Critical couplings of the well e^(−r) + 30e^(−5r), from Birman–Schwinger traces

In the continuum in three dimensions, H = −∇² − g v(r) (ħ = 1, mass ½), with v(r) = e^(−r) + 30e^(−5r). Bound states with ℓ = 0 appear at couplings g₁ < g₂ < …. Bound the first two from the sums Tₙ = Σⱼ gⱼ⁻ⁿ, then repeat for v multiplied by e^(−r) and for v multiplied by r.

Bounds are rounded outwards (lower ones down, upper ones up). Percentages come from the printed numbers.

At zero energy the reduced radial function obeys f″ = −g v f. Starting from f(∞) = 1, it is regular when the Jost function D(g) = f(0) vanishes. In f = Σ(−g)ⁿfₙ, with f₀ = 1, each fₙ₊₁ is v fₙ integrated twice from infinity. With D = Σ(−g)ⁿdₙ:

v f₀ = e^(−r) + 30e^(−5r)
f₁ = e^(−r) + 6e^(−5r)/5
d₁ = 1 + 6/5 = 11/5 = 2.2
v f₁ = e^(−2r) + 156e^(−6r)/5 + 36e^(−10r)
f₂ = e^(−2r)/4 + 13e^(−6r)/15 + 9e^(−10r)/25
d₂ = 1/4 + 13/15 + 9/25 = 443/300 ≈ 1.476667
v f₂ = e^(−3r)/4 + 251e^(−7r)/30 + 659e^(−11r)/25 + 54e^(−15r)/5
f₃ = e^(−3r)/36 + 251e^(−7r)/1470 + 659e^(−11r)/3025 + 6e^(−15r)/125
d₃ = 1/36 + 251/1470 + 659/3025 + 6/125 = 12389819/26680500 ≈ 0.4643773
v f₃ = e^(−4r)/36 + 246e^(−8r)/245 + 791566e^(−12r)/148225 + 99576e^(−16r)/15125 + 36e^(−20r)/25
f₄ = e^(−4r)/576 + 123e^(−8r)/7840 + 395783e^(−12r)/10672200 + 12447e^(−16r)/484000 + 9e^(−20r)/2500
d₄ = 1/576 + 123/7840 + 395783/10672200 + 12447/484000 + 9/2500 ≈ 0.08382725
d₅ ≈ 0.009779666, d₆ ≈ 0.0007966486

Decimals are shown rounded, and later steps use unrounded values. D is the determinant Π(1 − g/gⱼ) of a positive kernel, so T₁ = d₁, T₂ = d₁T₁ − 2d₂, and so on by Newton's identities:

T₂ = 121/25 − 443/150 = 283/150 ≈ 1.886667
T₃ = 3113/750 − 4873/1500 + 12389819/8893500 = 5102939/2223375 ≈ 2.295132
T₄ ≈ 5.0492903 − 2.7859778 + 1.0216301 − 0.3353090 ≈ 2.949634
T₅ ≈ 3.840653, T₆ ≈ 5.018199

Positivity means Tₙ^(−1/n) < g₁ < Tₙ₋₁/Tₙ. By Bonferroni's inequalities, the first zero of D cut off at order n is a lower bound for odd n and an upper one for even n. A validated node count gives 0.7643278 < g₁ < 0.7643279, and brackets give each printed bound's relative error, from the middle of that interval.

n | Tₙ^(−1/n) | Tₙ₋₁/Tₙ | zero at order n
1 | 0.454 (41%) | none | 0.454 (41%)
2 | 0.728 (4.8%) | 1.167 (53%) | none
3 | 0.7581 (0.81%) | 0.823 (7.7%) | 0.730 (4.5%)
4 | 0.7630 (0.17%) | 0.779 (1.9%) | 0.7683 (0.52%)
5 | 0.76404 (0.038%) | 0.7681 (0.49%) | 0.76408 (0.032%)
6 | 0.764261 (0.0087%) | 0.7654 (0.14%) | 0.764340 (0.0016%)

Four traces also define a 2×2 Ritz problem, (T₁ − gT₂)(T₃ − gT₄) = (T₂ − gT₃)², or g² − 7.261083g + 5.010275 = 0. Its roots G₁ ≈ 0.77212 and G₂ ≈ 6.4890 give g₁ ≤ 0.7722, 1.9 times closer than T₃/T₄, and g₂ ≤ 6.49. Taking G₂⁻⁴ ≈ 0.000564 out of T₄ raises that trace's bound from 0.763058 to g₁ ≥ 0.763095, which removes 2.9% of its error. Taking G₁⁻² ≈ 1.6774 out of T₂ gives g₂ ≥ 2.18, which is 19% below the node count's g₂ ≈ 2.6976.

For v multiplied by e^(−r):
v f₀ = e^(−2r) + 30e^(−6r)
f₁ = e^(−2r)/4 + 5e^(−6r)/6
d₁ = 1/4 + 5/6 = 13/12 ≈ 1.083333
v f₁ = e^(−4r)/4 + 25e^(−8r)/3 + 25e^(−12r)
f₂ = e^(−4r)/64 + 25e^(−8r)/192 + 25e^(−12r)/144
d₂ = 1/64 + 25/192 + 25/144 = 23/72 ≈ 0.3194444
v f₂ = e^(−6r)/64 + 115e^(−10r)/192 + 1175e^(−14r)/288 + 125e^(−18r)/24
f₃ = e^(−6r)/2304 + 23e^(−10r)/3840 + 1175e^(−14r)/56448 + 125e^(−18r)/7776
d₃ = 1/2304 + 23/3840 + 1175/56448 + 125/7776 = 82519/1905120 ≈ 0.04331433
v f₃ = e^(−8r)/2304 + 73e^(−12r)/3840 + 5659e^(−16r)/28224 + 488125e^(−20r)/762048 + 625e^(−24r)/1296
f₄ = e^(−8r)/147456 + 73e^(−12r)/552960 + 5659e^(−16r)/7225344 + 19525e^(−20r)/12192768 + 625e^(−24r)/746496
d₄ = 1/147456 + 73/552960 + 5659/7225344 + 19525/12192768 + 625/746496 = 1229257/365783040 ≈ 0.003360618
T₂ = 169/144 − 23/36 = 77/144 ≈ 0.5347222
T₃ = 1001/1728 − 299/864 + 82519/635040 = 461243/1270080 ≈ 0.3631606
T₄ = 5996159/15240960 − 1771/10368 + 1072747/22861440 − 1229257/91445760 = 223033/870912 ≈ 0.2560913
Then g² − 16.47674g + 21.27749 = 0, so 1.40575 ≤ g₁ ≤ 1.4125 and, from T₂, 5.46 ≤ g₂ ≤ 15.07.

For v multiplied by r:
v f₀ = r e^(−r) + 30r e^(−5r)
f₁ = (2 + r)e^(−r) + (12/25 + 6r/5)e^(−5r)
d₁ = 2 + 12/25 = 62/25 = 2.48
v f₁ = (2r + r²)e^(−2r) + (1512r/25 + 156r²/5)e^(−6r) + (72r/5 + 36r²)e^(−10r)
f₂ = (7/8 + r + r²/4)e^(−2r) + (317/450 + 508r/225 + 13r²/15)e^(−6r) + (63/1250 + 36r/125 + 9r²/25)e^(−10r)
d₂ = 7/8 + 317/450 + 63/1250 = 73343/45000 ≈ 1.629844
d₃ ≈ 0.4792038, d₄ ≈ 0.07911019
T₂ = 3844/625 − 73343/22500 = 65041/22500 ≈ 2.890711
T₃ = 2016271/281250 − 2273633/562500 + 6566575165481311/4567698264937500 ≈ 4.564561
T₄ ≈ 11.320111 − 4.711409 + 1.188425 − 0.316441 ≈ 7.480686
Then g² − 6.787486g + 3.755161 = 0, so 0.60467 ≤ g₁ ≤ 0.6077 and, from T₂, 2.34 ≤ g₂ ≤ 6.18.

In these two cases node counts give g₁ ≈ 1.40645 and 0.60500, and g₂ ≈ 6.6628 and 2.8120, so g₂/g₁ goes from 3.53 to 4.74 and 4.65. Bargmann's 1/T₁ now falls short of g₁ by 34% and 33%, and T₂^(−1/2) by 2.8% and 2.8%.